Density-matrix bounds for BeH₃⁻ along its umbrella motion at Be, (6e, 7o)

The model geometry is planar D3h, with these bond lengths in Å: each Be–H 1.43. The three bonds of Be make equal angles θ with a plane through it, and are tilted rigidly, at fixed azimuths, to θ = 0°, 10°, 15°, 20°, 25°, 30° and 40°. At each point H is the Coulomb Hamiltonian of 6 electrons in the 7 natural orbitals of a ¹A′ CASSCF/cc-pVDZ solution, with 1 inner orbital (1 a′) kept full. This finite model is defined by its integrals in double precision, and its lower bounds say nothing about the continuum.

Orbitals at 10° (Cs labels; main atomic weights; outer means beyond the valence shells):
1 (a′): σ(Be–H2, Be–H3); H2/H3 1s 59%, Be 2s 36%
2 (a″): σ(Be–H2, Be–H3); H2/H3 1s 85%, Be 2p 15%
3 (a′): σ(Be–H1); H1 1s 74%, Be 2p 13%
4 (a′): σ*(Be–H); Be 2s 56%, H2/H3 1s 29%
5 (a″): on Be; Be 2p 79%, H2/H3 1s 15%
6 (a′): σ*(Be–H1); Be 2p 75%, H1 1s 11%, non-valence 10%
7 (a′): outer

E(θ) is H's lowest singlet eigenvalue, in millihartree (mEh) from −16.328 hartree. The correlation energy will mean its depth below the restricted Hartree–Fock solution of H that is reached from Φ, the closed-shell determinant of these orbitals with most weight in that state. How do the lower bounds hold up along this path, and do MP2 or coupled cluster fall below them?

Energy bounds are rounded outwards (lower ones down, upper ones up), and MP2, CCSD and CCSD(T) energies towards E. The bounds' gaps, and the percentages that follow, come from the printed numbers.

⟨H⟩ is linear in the one- and two-electron density matrices (the moments), so its minimum under conditions that every state obeys is a lower bound, here certified in interval arithmetic. The minimizing moments are called the optimum. With annihilators a, occupations n = a†a and their total N, ⟨B†B⟩ ≥ 0 for any linear combination B of monomials aa (D), a†a† (Q) or a†a (G). For aaa (T1) or a†aa (T2), the three-electron terms cancel in ⟨B†B + BB†⟩ ≥ 0. The moments are spin-invariant, and obey the sum rules ⟨X(N − 6)⟩ = ⟨XS_z⟩ = 0 for X = 1 or a†a.

Full CI gives the trial state Ψ (¹A′), which is numerically exact, so the gaps below are the lower bounds' own slack.
θ | natural occupations | weight of Φ | correlation energy | E ≤
0° | 1.98 1.98 1.97 0.02 0.02 0.02 0.01 | 0.97 | 45.2 | −52.763
10° | 1.98 1.98 1.97 0.02 0.02 0.02 0.01 | 0.97 | 46.2 | −46.051
15° | 1.98 1.98 1.97 0.02 0.02 0.02 0.01 | 0.96 | 47.3 | −37.651
20° | 1.98 1.97 1.97 0.03 0.02 0.02 0.01 | 0.96 | 49.1 | −25.854
25° | 1.98 1.97 1.96 0.03 0.02 0.02 0.01 | 0.96 | 51.3 | −10.613
30° | 1.97 1.97 1.96 0.03 0.03 0.03 0.01 | 0.95 | 54.1 | 8.134
40° | 1.97 1.96 1.95 0.04 0.04 0.04 0.01 | 0.94 | 61.2 | 56.633

Lower bounds, with each gap as a share of the correlation energy:
θ | DQ | DQG | DQG+T1 | DQG+T1+T2
0° | −91.4 (85%) | −56.51 (8.3%) | −53.394 (1.4%) | −52.786 (0.051%)
10° | −83.7 (81%) | −49.35 (7.1%) | −46.608 (1.2%) | −46.072 (0.045%)
15° | −74.6 (78%) | −40.51 (6.0%) | −38.145 (1.0%) | −37.669 (0.038%)
20° | −62.6 (75%) | −28.31 (5.0%) | −26.301 (0.91%) | −25.872 (0.037%)
25° | −48.3 (73%) | −12.81 (4.3%) | −11.043 (0.84%) | −10.631 (0.035%)
30° | −32.9 (76%) | 5.98 (4.0%) | 7.678 (0.84%) | 8.113 (0.039%)
40° | −4.9 (101%) | 53.69 (4.8%) | 55.872 (1.2%) | 56.591 (0.069%)
mean seconds | 0.05 | 0.1 | 0.2 | 1.4

Next is the DQG optimum, uncertified. An eigenvalue is the least value of a condition's mean square over B with coefficients of norm 1 (– if above −10⁻⁵).
θ | DQG gap | largest difference from Ψ's occupations | T1 eigenvalue | T2 eigenvalue | gap closed by T1
0° | 3.747 | 0.0033 | −0.0049 | −0.0068 | 83%
10° | 3.299 | 0.0028 | −0.0044 | −0.0062 | 83%
15° | 2.859 | 0.0024 | −0.0039 | −0.0057 | 83%
20° | 2.456 | 0.0021 | −0.0034 | −0.0052 | 82%
25° | 2.197 | 0.0019 | −0.0030 | −0.0045 | 80%
30° | 2.154 | 0.0020 | −0.0029 | −0.0044 | 79%
40° | 2.943 | 0.0043 | −0.0051 | −0.0080 | 74%

At 0°, where the DQG gap is largest in mEh, Ψ has the leading weights |2220000⟩ 0.967, |1121100⟩ 0.0064, |2200002⟩ 0.0047 (digits are occupations of that point's natural orbitals, in order). The DQG optimum violates T1, for example on orbitals 1, 2 [σ(Be–H2, Be–H3)], 3 [σ(Be–H1)], 4 [σ*(Be–H)], 5 [on Be] and 6 [σ*(Be–H1)]. Take B₁ = a₆↓a₂↑a₁↑, B₂ = a₅↓a₃↑a₁↑ and B₃ = a₄↓a₂↑a₁↑ (braces are anticommutators).
rounded mean of | Ψ | DQG
{B₁†, B₁} = n₁↑n₂↑n₆↓ + (1−n₁↑)(1−n₂↑)(1−n₆↓) = 1 − n₁↑ − n₂↑ − n₆↓ + n₁↑n₂↑ + n₁↑n₆↓ + n₂↑n₆↓ | 0.0060 | 0.0041
{B₂†, B₂} = n₁↑n₃↑n₅↓ + (1−n₁↑)(1−n₃↑)(1−n₅↓) | 0.0051 | 0.0040
{B₃†, B₃} = n₁↑n₂↑n₄↓ + (1−n₁↑)(1−n₂↑)(1−n₄↓) | 0.0033 | 0.0038
{B₁†, B₂} = [n₁↑ + (1−n₁↑)]a†₂↑a†₆↓a₅↓a₃↑ = a†₂↑a†₆↓a₅↓a₃↑ | −0.0017 | −0.0037
{B₁†, B₃} = [n₁↑n₂↑ − (1−n₁↑)(1−n₂↑)]a†₆↓a₄↓ = −(1 − n₁↑ − n₂↑)a†₆↓a₄↓ | 0.0036 | 0.0036
{B₂†, B₃} = [n₁↑ + (1−n₁↑)]a†₃↑a†₅↓a₄↓a₂↑ = a†₃↑a†₅↓a₄↓a₂↑ | 0.0009 | 0.0006
For B = B₁ + B₂ − B₃, the last column gives ⟨B†B + BB†⟩ = 0.0041 + 0.0040 + 0.0038 − 2×0.0037 − 2×0.0036 − 2×0.0006 = −0.0039, against 0.0020 in Ψ. Alone, this 3×3 block gives E ≥ −56.43, closing 2.1% of the gap.

That optimum also violates T2, for example on orbitals 1, 2 [σ(Be–H2, Be–H3)], 4 [σ*(Be–H)] and 5 [on Be]. Take B₁ = a†₁↓a₄↓a₂↑ and B₂ = a†₁↓a₅↓a₁↑.
rounded mean of | Ψ | DQG
{B₁†, B₁} = (1−n₁↓)n₂↑n₄↓ + n₁↓(1−n₂↑)(1−n₄↓) = n₁↓ − n₁↓n₂↑ − n₁↓n₄↓ + n₂↑n₄↓ | 0.0060 | 0.0047
{B₂†, B₂} = n₁↑(1−n₁↓)n₅↓ + (1−n₁↑)n₁↓(1−n₅↓) | 0.0047 | 0.0021
{B₁†, B₂} = [(1−n₁↓) + n₁↓]a†₂↑a†₄↓a₅↓a₁↑ = a†₂↑a†₄↓a₅↓a₁↑ | 0.0042 | 0.0040
In the last column the cross term's size exceeds the Cauchy–Schwarz limit √(0.0047×0.0021) = 0.0031. For B = B₁ − B₂, ⟨B†B + BB†⟩ = 0.0047 + 0.0021 − 2×0.0040 = −0.0012, against 0.0023 in Ψ. Alone, this 2×2 block gives E ≥ −56.47, closing 1.1% of the gap.

At 10°, Ψ has the leading weights |2220000⟩ 0.966, |1121100⟩ 0.0067, |2200002⟩ 0.0047. The DQG optimum violates T1, for example on orbitals 1, 2 [σ(Be–H2, Be–H3)], 3 [σ(Be–H1)], 4 [σ*(Be–H)], 5 [on Be] and 6 [σ*(Be–H1)]. Take B₁ = a₆↓a₂↑a₁↑, B₂ = a₄↓a₂↑a₁↑ and B₃ = a₅↓a₃↑a₁↑.
rounded mean of | Ψ | DQG
{B₁†, B₁} = n₁↑n₂↑n₆↓ + (1−n₁↑)(1−n₂↑)(1−n₆↓) = 1 − n₁↑ − n₂↑ − n₆↓ + n₁↑n₂↑ + n₁↑n₆↓ + n₂↑n₆↓ | 0.0064 | 0.0045
{B₂†, B₂} = n₁↑n₂↑n₄↓ + (1−n₁↑)(1−n₂↑)(1−n₄↓) | 0.0033 | 0.0039
{B₃†, B₃} = n₁↑n₃↑n₅↓ + (1−n₁↑)(1−n₃↑)(1−n₅↓) | 0.0054 | 0.0039
{B₁†, B₂} = [n₁↑n₂↑ − (1−n₁↑)(1−n₂↑)]a†₆↓a₄↓ = −(1 − n₁↑ − n₂↑)a†₆↓a₄↓ | −0.0037 | −0.0037
{B₁†, B₃} = [n₁↑ + (1−n₁↑)]a†₂↑a†₆↓a₅↓a₃↑ = a†₂↑a†₆↓a₅↓a₃↑ | −0.0018 | −0.0039
{B₂†, B₃} = [n₁↑ + (1−n₁↑)]a†₂↑a†₄↓a₅↓a₃↑ = a†₂↑a†₄↓a₅↓a₃↑ | −0.0010 | −0.0006
For B = B₁ + B₂ + B₃, the last column gives ⟨B†B + BB†⟩ = 0.0045 + 0.0039 + 0.0039 − 2×0.0037 − 2×0.0039 − 2×0.0006 = −0.0041, against 0.0021 in Ψ. Alone, this 3×3 block gives E ≥ −49.26, closing 2.7% of the gap.

That optimum also violates T2, for example on orbitals 4 [σ*(Be–H)], 5 [on Be] and 6 [σ*(Be–H1)]. Take B₁ = a†₄↓a₆↑a₅↑ and B₂ = a†₅↓a₆↑a₄↑.
rounded mean of | Ψ | DQG
{B₁†, B₁} = (1−n₄↓)n₅↑n₆↑ + n₄↓(1−n₅↑)(1−n₆↑) = n₄↓ − n₄↓n₅↑ − n₄↓n₆↑ + n₅↑n₆↑ | 0.0052 | 0.0058
{B₂†, B₂} = n₄↑(1−n₅↓)n₆↑ + (1−n₄↑)n₅↓(1−n₆↑) | 0.0044 | 0.0026
{B₁†, B₂} = −[n₆↑ + (1−n₆↑)]a†₅↑a†₅↓a₄↓a₄↑ = −a†₅↑a†₅↓a₄↓a₄↑ | −0.0042 | −0.0048
In the last column the cross term's size exceeds the Cauchy–Schwarz limit √(0.0058×0.0026) = 0.0039. For B = B₁ + B₂, ⟨B†B + BB†⟩ = 0.0058 + 0.0026 − 2×0.0048 = −0.0012, against 0.0012 in Ψ. Alone, this 2×2 block gives E ≥ −49.33, closing 0.6% of the gap.

At 40°, Ψ has the leading weights |2220000⟩ 0.939, |1121100⟩ 0.015, |2200020⟩ 0.013. The DQG optimum violates T2, for example on orbitals 1 [σ(Be–H)], 2 [σ(Be–H2, Be–H3)] and 3 [σ(Be–H1)]. Take B₁ = a†₂↓a₃↑a₁↑ and B₂ = a†₁↓a₃↑a₂↑.
rounded mean of | Ψ | DQG
{B₁†, B₁} = n₁↑(1−n₂↓)n₃↑ + (1−n₁↑)n₂↓(1−n₃↑) = n₂↓ − n₁↑n₂↓ + n₁↑n₃↑ − n₂↓n₃↑ | 0.0120 | 0.0114
{B₂†, B₂} = (1−n₁↓)n₂↑n₃↑ + n₁↓(1−n₂↑)(1−n₃↑) | 0.0056 | 0.0022
{B₁†, B₂} = −[n₃↑ + (1−n₃↑)]a†₁↑a†₁↓a₂↓a₂↑ = −a†₁↑a†₁↓a₂↓a₂↑ | −0.0076 | −0.0080
In the last column the cross term's size exceeds the Cauchy–Schwarz limit √(0.0114×0.0022) = 0.0050. For B = B₁ + 2B₂, ⟨B†B + BB†⟩ = 0.0114 + 4×0.0022 − 4×0.0080 = −0.0118, against 0.0040 in Ψ. Alone, this 2×2 block, the better of two tried, gives E ≥ 53.75, closing 2.0% of the gap.

MP2, CCSD (iterated from the CISD amplitudes) and CCSD(T) are floating-point values for the same H, on the restricted Hartree–Fock solution that Φ relaxes to. A ? means that the printed bounds do not decide. Unmarked values lie above E.
θ | HOMO–LUMO gap (hartree) | MP2 | CCSD | CCSD(T)
0° | 0.93 | −37.6 | −52.658 | −52.730
10° | 0.92 | −30.4 | −45.962 | −46.024
15° | 0.90 | −21.4 | −37.578 | −37.630
20° | 0.87 | −8.7 | −25.799 | −25.843
25° | 0.82 | 7.7 | −10.573 | −10.611
30° | 0.76 | 27.9 | 8.167 | 8.128 ?
40° | 0.63 | 79.8 | 56.705 | 56.623 ?
None of the values shown falls below a lower bound.

One point's lower bound and another's upper bound enclose E(40°) − E(0°), which the trial energies put at 109.396.
conditions | at least | at most | width over that
DQG | 53.69 − (−52.763) = 106.453 | 56.633 − (−56.51) = 113.143 | 6.1%
DQG+T1 | 55.872 − (−52.763) = 108.635 | 56.633 − (−53.394) = 110.027 | 1.3%
DQG+T1+T2 | 56.591 − (−52.763) = 109.354 | 56.633 − (−52.786) = 109.419 | 0.059%
DQG proves that 0° is the lowest of these points in this orbital space, whereas DQ cannot rule out 10°, 15° or 20°.